Gap between bands 1 and 2 in the continuum model of graphene twisted by 1.1°

Write wave vectors in the basis of two unit moiré reciprocal vectors, the second 60° anticlockwise of the first, so that G has integer entries and K = (1/3, 1/3). In one valley and in meV, layer 1 has 330 σ·p with p = k + G + K, and layer 2 has 330 σ·p with p = k + G − K. Tunnelling from 2 to 1 is T = Σ (70 + 110 σ·n) exp(iq·r), over q = (−1/3, −1/3), (2/3, −1/3), (−1/3, 2/3), where n is q's direction turned anticlockwise by 90°. Number the bands in order as …, −1, 1, …, continuing from the bare cones. Bound Δ = min E₂(k) − max E₁(k).

Bounds, including those on ‖W‖ and |k| below, are rounded outwards (lower ones down, upper ones up). Percentages and bounds on Δ come from the printed numbers.

T is 70 times one sum of three phases on its diagonal, and 110 times two others off it, and the three sums' squared sizes add up to 9. So W, which is all of H but the kinetic term, has ‖W‖ ≤ 3√(70² + 110²) ≤ 392.

H has no lowest level, so a truncated matrix A gives no bound by itself. In the window |E| < 130, and for |k| ≤ 0.578, an omitted wave keeps a margin d = 330(|G ± K| − 0.578) − 392 − 130. If every d is positive, the omitted block of H − E has an inverse between ±1/d, even while W is being switched on. So by the Schur complement, with N states kept, bands 1 and 2 lie between levels N/2 + 1 and N/2 + 2 of A − R and the same levels of A + R, where R = Σ W|p⟩⟨p|W/d over the omitted states. A bound counts only if it falls inside the window. Where a coarse search puts the edges:

states | least d | E₁ at Γ, in A | certified | E₂ at (1/12, −1/12), in A | certified
24 | 330(√(7/3) − 0.578) − 522 ≈ −209 | 0.70 | no bound | 51.19 | no bound
48 | 330(√(13/3) − 0.578) − 522 ≈ −26 | 0.46 | no bound | 49.88 | no bound
108 | 330(√(25/3) − 0.578) − 522 ≈ 240 | 0.561 | [0.543, 0.580] | 49.774 | [49.758, 49.789]

In A, E₁ is too low with 48 states and too high with 24 states, and E₂ is too high with 24 or 48 states. Threefold rotations leave 1/3 of the zone, a polygon with corners Γ = (0, 0), M′ = (1/2, −1/2), M = (0, 1/2), K′ = (2/3, −1/3) and K = (1/3, 1/3).

k | bare cones | E₁ | E₂
Γ | 191, 191 | [0.5, 0.6] | [52.2, 52.3]
M′ | 95, 95 | [0.3, 0.5] | [111.1, 111.4]
K | 0, 191 | [−0.1, 0.3] | [111.0, 111.6]
K′ | 0, 191 | [−0.1, 0.3] | [111.0, 111.6]

A is affine in k. On a triangle, the top Ritz value of A + R in the centre's states up to band 1 is convex, and so greatest at a corner. Six triangles give E₁ ≤ 29.4:

corners | top Ritz value there
Γ, M, (1/6, 1/6) | 26.0, 15.1, 4.6
Γ, (1/3, −1/6), K | 26.1, 16.3, 27.6
Γ, M′, (1/3, −1/6) | 26.0, 15.1, 4.6
(1/6, 1/6), M, K | 5.5, 8.1, 6.1
(1/3, −1/6), M′, K′ | 5.5, 8.1, 6.1
(1/3, −1/6), K′, K | 9.6, 15.3, 29.4

For E₂, add to A − R a large multiple of the projector on the centre's states up to band 1. By its rank, the least eigenvalue is still at most the level that bounds E₂. That is concave, and so least at a corner. Six triangles give E₂ ≥ 18.6:

corners | least eigenvalue there
Γ, M, (1/6, 1/6) | 19.6, 100.3, 74.1
Γ, (1/3, −1/6), K | 18.6, 58.2, 90.5
Γ, M′, (1/3, −1/6) | 19.6, 100.3, 74.1
(1/6, 1/6), M, K | 75.2, 102.7, 105.7
(1/3, −1/6), M′, K′ | 75.2, 102.7, 105.7
(1/3, −1/6), K′, K | 70.5, 94.5, 80.1

Conversely, E₁ ≥ 0.543 at Γ and E₂ ≤ 49.44 at (1/16, −1/16), found by the bisection below, so Δ ≤ 48.897. The slack is the distance to that, as a share of its size. Now bisect the worst cell repeatedly, each half keeping its parent's bound if that is better.

triangles | max E₁ ≤ | min E₂ ≥ | Δ ≥ | slack | time
6 + 6 | 29.4 | 18.6 | −10.8 | 122% | 0.2 s
24 + 24 | 8.1 | 48.0 | 39.9 | 18% | 1.1 s
100 + 100 | 2.2 | 49.3 | 47.1 | 3.7% | 4.9 s
400 + 100 | 0.84 | 49.35 | 48.51 | 0.79% | 12 s

So 48.51 ≤ Δ ≤ 48.897 meV. Discarding the cells whose bounds rule them out puts the minimum within 0.063 of (1/16, −1/16), up to symmetry.